Envelope bounds from Coulomb and oscillator tangents

A particle in four dimensions has H = −∇² + V with V = 2r^(3/2) (ħ²/2m = 1). E(n, ℓ) is the level with n radial nodes and angular momentum ℓ. Enclose E(0, 8), E(1, 0) and E(1, 2).

Bounds are rounded outwards (lower ones down, upper ones up). Percentage gaps come from the rounded numbers as printed.

Here V′ = 3√r, and
  (r²V′)′ = 15r^(3/2)/2 ≥ 0
  (V′/r)′ = −3/(2r^(3/2)) ≤ 0
So V is convex in −1/r and concave in r². It lies above each tangent A − Z/r, with levels A − Z²/(2n + 2ℓ + 3)², and below each tangent B + ω²r², with levels B + ω(4n + 2ℓ + 4).

E(0, 8). The best Coulomb contact solves r³V′ = 361/2, near r = 3.22. At r = 81/25, Z = r²V′ = 177147/3125 and A = V + rV′ = 729/25, so E ≥ 729/25 − (177147/59375)² > 20.25. For the oscillator r³V′ = 200 near 3.32. At r = 81/25, ω² = V′/(2r) = 5/6 and B = V − rV′/2 = 729/250, so E ≤ 729/250 + 20√(5/6) < 21.18.

E(1, 0). The best Coulomb contact solves r³V′ = 25/2, near r = 1.50. At r = 25/16, Z = r²V′ = 9375/1024 and A = V + rV′ = 625/64, so E ≥ 625/64 − (1875/1024)² > 6.41. For the oscillator r³V′ = 32 near 1.97. At r = 16/9, ω² = V′/(2r) = 9/8 and B = V − rV′/2 = 32/27, so E ≤ 32/27 + 8√(9/8) = 32/27 + 6√2 < 9.68.

E(1, 2). The best Coulomb contact solves r³V′ = 81/2, near r = 2.10. At r = 289/144, Z = r²V′ = 1419857/82944 and A = V + rV′ = 24565/1728, so E ≥ 24565/1728 − (1419857/746496)² > 10.59. For the oscillator r³V′ = 72 near 2.48. At r = 64/25, ω² = V′/(2r) = 15/16 and B = V − rV′/2 = 256/125, so E ≤ 256/125 + 12√(15/16) = 256/125 + 3√15 < 13.67.

The bounds, and their gap as a share of the state's kinetic energy, are
level | lower | upper | numerical (uncertified) | kinetic energy (uncertified) | gap
E(0, 8) | 20.25 | 21.18 | 21.055 | 9.02 | 10%
E(1, 0) | 6.41 | 9.68 | 9.333 | 4.00 | 82%
E(1, 2) | 10.59 | 13.67 | 13.331 | 5.71 | 54%